A lower bound worked in full for vinylene carbonate (C₃H₂O₃), (4e, 4o)

The model geometry is planar C2v, with these bond lengths in Å: C1–O1 1.19; C1–O2, C1–O3 1.36; C2–O2, C3–O3 1.36; C2–C3 1.33; C2–H1, C3–H2 1.07. Angles: O3–C1–O2 108°, H1–C2–O2 118°. H is the Coulomb Hamiltonian of 4 electrons in the 4 natural orbitals of a ¹A₁ CASSCF/cc-pVDZ solution, with 20 inner orbitals (11 a₁, 1 a₂, 1 b₁, 7 b₂) kept full.

Orbitals (C2v labels; main atomic weights):
1 (b₁): π(C1–O1); O1 2p 68%, C1 2p 25%
2 (b₁): π(C2–C3); C2/C3 2p 92%
3 (a₂): π*(C2–C3); C2/C3 2p 94%
4 (b₁): π*(C1–O1); C1 2p 55%, O1 2p 26%

With E_pq = Σ_σ a†_pσ a_qσ, and leaving out the constant energy of the nuclei and inner orbitals, H = Σ h_pq E_pq + ½ Σ (pq|rs)(E_pq E_rs − δ_qr E_ps). The integrals below, rounded to whole millihartrees (mEh), define this finite model, whose lower bounds say nothing about the continuum. Those not related to them by permutation symmetry are zero.
h₁₁ = −1503, h₂₂ = −1215, h₃₃ = −913, h₄₄ = −985, h₁₂ = 9, h₁₄ = 84, h₂₄ = −53
(11|11) = 592, (22|22) = 444, (33|33) = 490, (44|44) = 577, (11|22) = 197, (11|33) = 185, (11|44) = 558, (22|33) = 455, (22|44) = 215, (33|44) = 206
(12|12) = 20, (13|13) = 4, (14|14) = 167, (23|23) = 134, (24|24) = 11, (34|34) = 2
(11|12) = −67, (11|14) = −124, (11|24) = 53, (12|14) = 37, (12|22) = 41, (12|24) = −13, (12|33) = 45, (12|44) = −53, (13|23) = 20, (13|34) = −1, (14|22) = 19, (14|24) = −29, (14|33) = 27, (14|44) = −73, (22|24) = −22, (23|34) = −12, (24|33) = −25, (24|44) = 47

Enclose its lowest singlet energy E by a trial state and a certificate short enough to check.

Energy bounds are rounded outwards (lower ones down, upper ones up), and floors on eigenvalues and the certificate's constant are rounded down. Gaps come from the printed energies.

The determinant Φ with occupations |2200⟩ has E₀ = 2h₁₁ + 2h₂₂ + (11|11) + (22|22) + 4(11|22) − 2(12|12) = −3652. These orthogonal functions have its spin:
E₃₂²Φ/2, with coupling to Φ (23|23) = 134, lies −2h₂₂ + 2h₃₃ − (22|22) + (33|33) − 4(11|22) + 4(11|33) + 2(12|12) − 2(13|13) = 634 above it
E₄₁²Φ/2, with coupling to Φ (14|14) = 167, lies −2h₁₁ + 2h₄₄ − (11|11) + (44|44) − 4(11|22) + 4(22|44) + 2(12|12) − 2(24|24) = 1111 above it
E₄₁E₄₂Φ, with squared norm 2 and coupling to Φ 2(14|24) = −58
E₃₁²E₄₂²Φ/4, with coupling to Φ 0
E₃₁E₃₂Φ, with squared norm 2 and coupling to Φ 2(13|23) = 40
On Φ and these, H − E₀ has the lower triangle [0; 134, 634; 167, 0, 1111; −58, 0, 54, 2252; 0, 167, 134, −40, 1743; 40, −24, 0, 4, 58, 1914]. The coefficients 1, −0.2, −0.15, 0.03, 0.03, −0.02 give E ≤ −3652 − 58.0958/1.066 ≤ −3706.49. Full CI, which is numerically exact, gives E ≤ −3706.738, so the correlation energy E₀ − E is 54.738 mEh.

On 4 electrons, H is a sum over pairs of K = (h + h′)/3 + v, where h and h′ act on the pair's two electrons and v is their repulsion. A singlet has on average 3 singlet and 3 triplet pairs. Each costs at least K's lowest eigenvalue for its spin (the D condition). The normalized pair 11 has 2×(−1503)/3 + 592 = −410.0, and 12 has (−1503 − 1215)/3 + 197 ± 20. Here are K's blocks, as rounded lower triangles, each with a floor on its eigenvalues that was proved by exact elimination.
Singlet 11, 12, 14, 22, 24, 33, 44: [−410.0; −90.5, −689.0; −135.8, 72.3, −104.3; 20.0, 62.2, −18.4, −366.0; 52.3, 34.0, −79.0, −56.1, −507.3; 4.0, 28.3, −1.4, 134.0, −17.0, −118.7; 167.0, −41.0, −63.6, 11.0, 41.5, 2.0, −79.7] ≥ −746.1
Singlet 13, 23, 34: [−616.3; 68.0, −120.3; 54.0, −54.7, −424.7] ≥ −642.8
Triplet 12, 14, 24: [−729.0; −1.7, −438.3; −60.0, −21.0, −529.3] ≥ −745.9
Triplet 13, 23, 34: [−624.3; 28.0, −388.3; −56.0, 30.7, −428.7] ≥ −644.1
So E ≥ −3×746.1 − 3×745.9 = −4476.0, a gap of 1405% of the correlation energy.

Holes give the Q condition. The full shell has the Fock elements F₁₁ = −1503 + 592 + 2×197 − 20 + 2×185 − 4 + 2×558 − 167 = 778, F₂₂ = −1215 + 444 + 2×197 − 20 + 2×455 − 134 + 2×215 − 11 = 798, F₃₃ = −913 + 490 + 2×185 − 4 + 2×455 − 134 + 2×206 − 2 = 1129, F₄₄ = −985 + 577 + 2×558 − 167 + 2×215 − 11 + 2×206 − 2 = 1370, F₁₂ = −24, F₁₄ = −7 and F₂₄ = 3, and the energy tr(h + F) = −541. Its 4 holes have −F for h and the same repulsion, and form 3 singlet and 3 triplet pairs.
Singlet 11, 12, 14, 22, 24, 33, 44: [73.3; −83.4, −308.3; −172.1, 89.0, 9.0; 20.0, 69.3, −18.4, −88.0; 52.3, 8.3, −74.0, −32.5, −496.7; 4.0, 28.3, −1.4, 134.0, −17.0, −262.7; 167.0, −41.0, −99.9, 11.0, 65.1, 2.0, −336.3] ≥ −531.2
Singlet 13, 23, 34: [−446.7; 73.0, −53.3; 28.3, −38.0, −625.0] ≥ −633.7
Triplet 12, 14, 24: [−348.3; 15.0, −325.0; −34.3, −16.0, −518.7] ≥ −526.2
Triplet 13, 23, 34: [−454.7; 33.0, −321.3; −30.3, 14.0, −629.0] ≥ −635.4
So E ≥ −541 − 3×633.7 − 3×635.4 = −4348.3, a gap of 1172%.

Subtracting squares first does better. Let γ_pq = ⟨E_pq⟩ and Γ_pq,rs = Σ_στ ⟨a†_pσ a†_qτ a_sτ a_rσ⟩ = Γ_qp,sr = Γ_rs,pq in a real state, so that ⟨H⟩ = Σ h_pq γ_pq + ½ Σ (pr|qs) Γ_pq,rs. ‖B‖² is ⟨B†B⟩ summed over any spin components, P†_pq = a†_p↑a†_q↓ + a†_q↑a†_p↓ (one term if p = q), T†_pq creates a normalized triplet pair, and σ_pq = a†_p σ a_q with Pauli's matrices.
s₁ = ‖P†₂₂ + 0.21P†₃₃ + 0.11P†₁₂‖² = 1.0683 − 0.0121γ₁₁ − 1.0121γ₂₂ − 0.0441γ₃₃ − 0.22γ₁₂ + 0.0121Γ₁₂,₁₂ + 0.0121Γ₁₂,₂₁ + 0.5Γ₂₂,₂₂ + 0.02205Γ₃₃,₃₃ + 0.22Γ₁₂,₂₂ + 0.0462Γ₁₂,₃₃ + 0.21Γ₂₂,₃₃
s₂ = ‖P†₁₁ − 0.92P†₁₄ − 0.32P†₁₂ + 0.17P†₄₄‖² = 2.9265 − 1.9488γ₁₁ − 0.1024γ₂₂ − 0.8753γ₄₄ + 0.64γ₁₂ + 2.1528γ₁₄ − 0.5888γ₂₄ + 0.5Γ₁₁,₁₁ + 0.1024Γ₁₂,₁₂ + 0.1024Γ₁₂,₂₁ + 0.8464Γ₁₄,₁₄ + 0.8464Γ₁₄,₄₁ + 0.01445Γ₄₄,₄₄ − 0.64Γ₁₁,₁₂ − 1.84Γ₁₁,₁₄ + 0.17Γ₁₁,₄₄ + 0.5888Γ₁₂,₁₄ + 0.5888Γ₁₂,₄₁ − 0.1088Γ₁₂,₄₄ − 0.3128Γ₁₄,₄₄
s₃ = ‖P†₁₁ + 0.16P†₄₄ − 0.15P†₁₂ + 0.13P†₂₄‖² = 1.1044 − 1.0225γ₁₁ − 0.0394γ₂₂ − 0.0425γ₄₄ + 0.3γ₁₂ + 0.039γ₁₄ − 0.0416γ₂₄ + 0.5Γ₁₁,₁₁ + 0.0225Γ₁₂,₁₂ + 0.0225Γ₁₂,₂₁ + 0.0169Γ₂₄,₂₄ + 0.0169Γ₂₄,₄₂ + 0.0128Γ₄₄,₄₄ − 0.3Γ₁₁,₁₂ + 0.26Γ₁₁,₂₄ + 0.16Γ₁₁,₄₄ − 0.039Γ₁₂,₂₄ − 0.039Γ₁₂,₄₂ − 0.048Γ₁₂,₄₄ + 0.0416Γ₂₄,₄₄
s₄ = ‖P†₂₂ − 0.25P†₁₄ + 0.21P†₃₃‖² = 1.1691 − 0.0625γ₁₁ − γ₂₂ − 0.0441γ₃₃ − 0.0625γ₄₄ + 0.0625Γ₁₄,₁₄ + 0.0625Γ₁₄,₄₁ + 0.5Γ₂₂,₂₂ + 0.02205Γ₃₃,₃₃ − 0.5Γ₁₄,₂₂ − 0.105Γ₁₄,₃₃ + 0.21Γ₂₂,₃₃
s₅ = ‖T†₁₄ + 0.26T†₁₂‖² = 3.2028 − 1.6014γ₁₁ − 0.1014γ₂₂ − 1.5γ₄₄ − 0.78γ₂₄ + 0.0338Γ₁₂,₁₂ − 0.0338Γ₁₂,₂₁ + 0.5Γ₁₄,₁₄ − 0.5Γ₁₄,₄₁ + 0.26Γ₁₂,₁₄ − 0.26Γ₁₂,₄₁
s₆ = ‖P†₁₁ + 0.15P†₄₄ + 0.14P†₂₂‖² = 1.0421 − γ₁₁ − 0.0196γ₂₂ − 0.0225γ₄₄ + 0.5Γ₁₁,₁₁ + 0.0098Γ₂₂,₂₂ + 0.01125Γ₄₄,₄₄ + 0.14Γ₁₁,₂₂ + 0.15Γ₁₁,₄₄ + 0.021Γ₂₂,₄₄
s₇ = ‖σ₂₂ + 0.34σ₂₄ + 0.25σ₁₄‖² = 3γ₂₂ + 0.5343γ₄₄ + 2.04γ₂₄ − 0.125Γ₁₄,₁₄ − 0.0625Γ₁₄,₄₁ − 3Γ₂₂,₂₂ − 0.2312Γ₂₄,₂₄ − 0.1156Γ₂₄,₄₂ − Γ₁₂,₂₄ − 0.5Γ₁₂,₄₂ − 0.34Γ₁₄,₂₄ − 0.17Γ₁₄,₄₂ − 2.04Γ₂₂,₂₄
s₈ = ‖σ₃₃ − 0.03σ₄₄‖² = 3γ₃₃ + 0.0027γ₄₄ − 3Γ₃₃,₃₃ + 0.06Γ₃₄,₃₄ + 0.12Γ₃₄,₄₃ − 0.0027Γ₄₄,₄₄
s₉ = ‖σ₄₄ + 0.03σ₃₃‖² = 0.0027γ₃₃ + 3γ₄₄ − 0.0027Γ₃₃,₃₃ − 0.06Γ₃₄,₃₄ − 0.12Γ₃₄,₄₃ − 3Γ₄₄,₄₄

In ⟨H⟩ − 184.3s₁ − 153s₂ − 224s₃ − 53s₄ − 93.9s₅ − 128s₆ − 13s₇ − 34.3s₈ − 17.7s₉, these coefficients change:
constant: −1.0683×184.3 − 2.9265×153 − 1.1044×224 − 1.1691×53 − 3.2028×93.9 − 1.0421×128 ≥ −1388.13
γ₁₁: −1503 + 0.0121×184.3 + 1.9488×153 + 1.0225×224 + 0.0625×53 + 1.6014×93.9 + 128 ≈ −691.88
γ₂₂: −1215 + 1.0121×184.3 + 0.1024×153 + 0.0394×224 + 53 + 0.1014×93.9 + 0.0196×128 − 3×13 ≈ −977.95
γ₃₃: −913 + 0.0441×184.3 + 0.0441×53 − 3×34.3 − 0.0027×17.7 ≈ −1005.48
γ₄₄: −985 + 0.8753×153 + 0.0425×224 + 0.0625×53 + 1.5×93.9 + 0.0225×128 − 0.5343×13 − 0.0027×34.3 − 3×17.7 ≈ −754.66
γ₁₂: 18 + 0.22×184.3 − 0.64×153 − 0.3×224 ≈ −106.57
γ₁₄: 168 − 2.1528×153 − 0.039×224 ≈ −170.11
γ₂₄: −106 + 0.5888×153 + 0.0416×224 + 0.78×93.9 − 2.04×13 ≈ 40.13
Γ₁₁,₁₁: 296 − 0.5×153 − 0.5×224 − 0.5×128 = 43.5
Γ₁₂,₁₂: 197 − 0.0121×184.3 − 0.1024×153 − 0.0225×224 − 0.0338×93.9 ≈ 170.89
Γ₁₂,₂₁: 20 − 0.0121×184.3 − 0.1024×153 − 0.0225×224 + 0.0338×93.9 ≈ 0.24
Γ₁₄,₁₄: 558 − 0.8464×153 − 0.0625×53 − 0.5×93.9 + 0.125×13 ≈ 379.86
Γ₁₄,₄₁: 167 − 0.8464×153 − 0.0625×53 + 0.5×93.9 + 0.0625×13 ≈ 81.95
Γ₂₂,₂₂: 222 − 0.5×184.3 − 0.5×53 − 0.0098×128 + 3×13 ≈ 141.1
Γ₂₄,₂₄: 215 − 0.0169×224 + 0.2312×13 = 214.22
Γ₂₄,₄₂: 11 − 0.0169×224 + 0.1156×13 ≈ 8.72
Γ₃₃,₃₃: 245 − 0.02205×184.3 − 0.02205×53 + 3×34.3 + 0.0027×17.7 ≈ 342.72
Γ₃₄,₃₄: 206 − 0.06×34.3 + 0.06×17.7 ≈ 205
Γ₃₄,₄₃: 2 − 0.12×34.3 + 0.12×17.7 ≈ 0.01
Γ₄₄,₄₄: 288.5 − 0.01445×153 − 0.0128×224 − 0.01125×128 + 0.0027×34.3 + 3×17.7 ≈ 335.17
Γ₁₁,₁₂: −134 + 0.64×153 + 0.3×224 = 31.12
Γ₁₁,₁₄: −248 + 1.84×153 = 33.52
Γ₁₁,₂₂: 20 − 0.14×128 = 2.08
Γ₁₁,₂₄: 74 − 0.26×224 = 15.76
Γ₁₁,₄₄: 167 − 0.17×153 − 0.16×224 − 0.15×128 = 85.95
Γ₁₂,₁₄: 106 − 0.5888×153 − 0.26×93.9 ≈ −8.5
Γ₁₂,₂₂: 82 − 0.22×184.3 ≈ 41.45
Γ₁₂,₂₄: −26 + 0.039×224 + 13 ≈ −4.26
Γ₁₂,₃₃: 40 − 0.0462×184.3 ≈ 31.49
Γ₁₂,₄₁: 74 − 0.5888×153 + 0.26×93.9 ≈ 8.33
Γ₁₂,₄₂: 38 + 0.039×224 + 0.5×13 ≈ 53.24
Γ₁₂,₄₄: −58 + 0.1088×153 + 0.048×224 ≈ −30.6
Γ₁₄,₂₂: −26 + 0.5×53 = 0.5
Γ₁₄,₂₄: −106 + 0.34×13 = −101.58
Γ₁₄,₃₃: −2 + 0.105×53 ≈ 3.57
Γ₁₄,₄₂: −58 + 0.17×13 = −55.79
Γ₁₄,₄₄: −146 + 0.3128×153 ≈ −98.14
Γ₂₂,₂₄: −44 + 2.04×13 = −17.48
Γ₂₂,₃₃: 134 − 0.21×184.3 − 0.21×53 ≈ 84.17
Γ₂₂,₄₄: 11 − 0.021×128 ≈ 8.31
Γ₂₄,₄₄: 94 − 0.0416×224 ≈ 84.68
Sharing each, unrounded, among its equal moments gives new integrals, and a new K.
Singlet 11, 12, 14, 22, 24, 33, 44: [−374.25; −3.11, −385.48; −16.39, 6.60, −20.36; 2.08, 4.19, 0.35, −369.77; 11.14, −3.87, −96.45, −2.90, −354.60; 4.00, 22.26, 2.52, 84.17, −16.97, 15.11; 85.95, −21.64, −109.49, 8.31, 69.34, 2.00, 167.25] ≥ −387.73
Singlet 13, 23, 34: [−376.79; 47.24, −72.14; −2.35, −30.31, −381.70] ≥ −386.50
Triplet 12, 14, 24: [−385.96; −1.73, −184.27; −0.40, −40.66, −372.03] ≥ −386.08
Triplet 13, 23, 34: [−384.79; 7.24, −340.14; 0.35, 6.31, −381.72] ≥ −386.06
So E ≥ −1388.13 − 3×387.73 − 3×386.08 = −3709.56, a gap of 5.2%, and with the short trial state −3709.56 ≤ E ≤ −3706.49.

What each square buys, with the weights optimized afresh each time:
square | E ≥ with those up to it | E ≥ with all but it
s₁ | −4184 | −3744.9
s₂ | −3914 | −3943
s₃ | −3773.4 | −3762.9
s₄ | −3766.4 | −3717.5
s₅ | −3759.3 | −3758.2
s₆ | −3746.6 | −3747.7
s₇ | −3721.2 | −3733.4
s₈ | −3711.1 | −3719.9
s₉ | −3709.1 | −3711.1

A semidefinite program over all squares of aa, a†a† and a†a (DQG) certifies −3706.789 (a gap of 0.093%, in 0.03 s). Adding T1 and T2′, the sums of two squares of cubic operators whose three-electron terms cancel, gives −3706.739 (exact but for rounding).